Cutting a C₂₂H₁₆ hydrocarbon with four hexagons into fragments: lower bounds in the extended Hubbard model

The molecule is C₂₂H₁₆, with the SMILES C=CC1=CC(=CC2=CC=CC=C2)C2=C3C(=CC=C2)C=CC=C13. Its 22 carbons, numbered in that order, have one π orbital each, and the 25 bonds are 1–2–…–12, 13–14–15–16–17–18, 19–20–21–22, 3–22, 5–13, 7–12, 13–18, 14–22 and 15–19. The Hamiltonian is H = −t Σ hᵢⱼ + U Σ nᵢ↑nᵢ↓ + V Σ (nᵢ − 1)(nⱼ − 1), where hᵢⱼ = Σσ (c†ᵢσ cⱼσ + h.c.) hops along a bond. Here t = 1, U = 8 and V = 1.5 on the bonds, so energies are in units of t.

We bound E₀, the lowest energy of this finite lattice model with 22 π electrons, using interacting pieces of at most six atoms.

Bounds are rounded outwards (lower ones down, upper ones up, after a tiny safety margin that can shift even round values). Gaps and percentages come from the printed numbers.

From above, the best determinant found, which breaks spin symmetry with |n↑ − n↓| up to 0.95, gives −7.402 and a matrix-product state of bond dimension 300 gives E₀ ≤ −9.417, with a hopping energy of −17.5. For a lower bound, put xᵢ = nᵢ − 1 and qᵢ = xᵢ²/2. Since Σxᵢ = 0, the on-site terms equal 8Σqᵢ. If H is cut into pieces, E₀ is at least the sum of their lowest eigenvalues, each taken over all electron numbers N and spins S (Anderson's bound).

Start with the bonds. Each term is shared equally among those of the 25 pieces that contain it. Like pieces share a row.

piece | how many | N, S | energy ≥
−h₁₂ + 8q₁ + 4q₂ + (3/2)x₁x₂ | 1 | 2, 0 | −0.7604
−h₂₃ + 4q₂ + (8/3)q₃ + (3/2)x₂x₃ | 11 | 2, 0 | −1.2834
−h₃,₂₂ + (8/3)(q₃ + q₂₂) + (3/2)x₃x₂₂ | 5 | 2, 0 | −1.5001
−h₈₉ + 4(q₈ + q₉) + (3/2)x₈x₉ | 8 | 2, 0 | −1.1085

So E₀ ≥ −0.7604 − 11×1.2834 − 5×1.5001 − 8×1.1085 = −31.2463. The pieces' ground states disagree: ⟨q₂⟩ is 0.063 in {1, 2} but 0.146 in {2, 3} (the symmetry-averaged trial state has 0.051). Moving a little of a term to the piece where it contributes the higher energy raises the sum.

The next table tunes the shares, then adds a free-electron piece that spans the whole graph (its minimum is −Σ|one-electron levels|), and then lets overlapping pieces trade terms Sᵢ·Sⱼ, xᵢxⱼ and longer hops that cancel in the sum. A piece that lies inside a larger one is dropped. A linking piece is a bond that those rings miss, with its neighbours if that makes at most six.

pieces | how many | atoms in each | equal | tuned | free piece | trades | gap/hopping energy | seconds
bonds | 25 | 2 | −31.25 | −30.77 | −23.89 | −23.89 | 83% | 5.6
stars (an atom and its neighbours) | 21 | 3–4 | −16.17 | −12.09 | −12.09 | −11.90 | 14% | 10
connected triples | 35 | 3 | −18.16 | −14.53 | −14.53 | −14.47 | 29% | 14
hexagons with linking pieces | 7 | 5–6 | −12.68 | −11.56 | −11.56 | −11.37 | 11% | 22
connected sets of four | 57 | 4 | −17.41 | −11.60 | −11.60 | −11.21 | 10% | 120
bonds with all their neighbours | 24 | 4–6 | −15.23 | −11.01 | −11.01 | −10.71 | 7.4% | 73

For the bonds with all their neighbours, the three steps remove 73%, 0% and 5% of the equal shares' gap. The connected sets of four end above the hexagons with linking pieces, although the latter have up to six atoms.

Here is a whole certificate on the hexagons with linking pieces, with the shares from the column “tuned” rounded. A piece's slack is its mean in the trial state less its bound.

piece | copies | N, S | energy ≥ | slack
−(h₁₂ + h₂₃) − 0.5h₃₄ − 0.4h₃,₂₂ + 8(q₁ + q₂) + 6.6q₃ + 1.1q₄ + 1.5(x₁x₂ + x₂x₃) + x₃x₄ + 1.3x₃x₂₂ | 1 | 4, 0 or 6, 0 | −1.301 | 0.116
−0.5(h₃₄ + h₁₄,₂₂) − 0.6h₃,₂₂ − 0.4(h₄₅ + h₅,₁₃ + h₁₃,₁₄) + 1.4q₃ + 6q₄ + 3q₁₃ + 3.5q₁₄ + 3.9q₂₂ + 0.5x₃x₄ + 0.2x₃x₂₂ + 0.6x₄x₅ − 0.1x₅x₁₃ + 1.2(x₁₃x₁₄ + x₁₄x₂₂) | 1 | 6, 0 | −1.465 | 0.639
−0.6(h₄₅ + h₅,₁₃) − 0.9h₅₆ − 0.2h₆₇ + 0.9q₄ + 8.1q₅ + 4.2q₆ − 0.1q₇ + 0.8q₁₃ + 0.9x₄x₅ + 0.8(x₅x₆ + x₆x₇) + 1.6x₅x₁₃ | 1 | 5, 1/2 | −1.068 | 0.236
−0.1h₅₆ − 0.8h₆₇ − 0.5(h₇₈ + h₇,₁₂) − 0.1q₅ + 3.8q₆ + 8.7q₇ + 0.6(q₈ + q₁₂) + 0.7(x₅x₆ + x₆x₇) + 1.4(x₇x₈ + x₇x₁₂) | 1 | 4, 1 or 6, 1 | −0.780 | 0.186
−0.5(h₇₈ + h₇,₁₂) − (h₈₉ + h₉,₁₀ + h₁₀,₁₁ + h₁₁,₁₂) − 0.6q₇ + 7.4(q₈ + q₁₂) + 8(q₉ + q₁₀ + q₁₁) + 0.1(x₇x₈ + x₇x₁₂) + 1.5(x₈x₉ + x₉x₁₀ + x₁₀x₁₁ + x₁₁x₁₂) | 1 | 5, 1/2 or 7, 1/2 | −2.113 | 0.075
−0.6h₁₃,₁₄ − (h₁₃,₁₈ + h₁₅,₁₆ + h₁₆,₁₇ + h₁₇,₁₈) − 0.5h₁₄,₁₅ + 4.2q₁₃ + 2.6q₁₄ + 4q₁₅ + 8(q₁₆ + q₁₇ + q₁₈) + 0.3x₁₃x₁₄ + 1.5(x₁₃x₁₈ + x₁₅x₁₆ + x₁₆x₁₇ + x₁₇x₁₈) + 0.8x₁₄x₁₅ | 1 | 6, 0 | −2.469 | 0.488
−0.5(h₁₄,₁₅ + h₁₄,₂₂) − (h₁₅,₁₉ + h₁₉,₂₀ + h₂₀,₂₁ + h₂₁,₂₂) + 1.9q₁₄ + 4q₁₅ + 8(q₁₉ + q₂₀ + q₂₁) + 4.1q₂₂ + 0.7x₁₄x₁₅ + 0.3x₁₄x₂₂ + 1.5(x₁₅x₁₉ + x₁₉x₂₀ + x₂₀x₂₁ + x₂₁x₂₂) | 1 | 6, 0 | −2.439 | 0.477

So E₀ ≥ −1.301 − 1.465 − 1.068 − 0.780 − 2.113 − 2.469 − 2.439 = −11.635. The slacks add up to 2.217, which is this certificate's gap up to rounding, and 29% of that lies in the piece on {3, 4, 5, 13, 14, 22}. The best entry in the table of all the cuts gives −10.71 ≤ E₀ ≤ −9.417.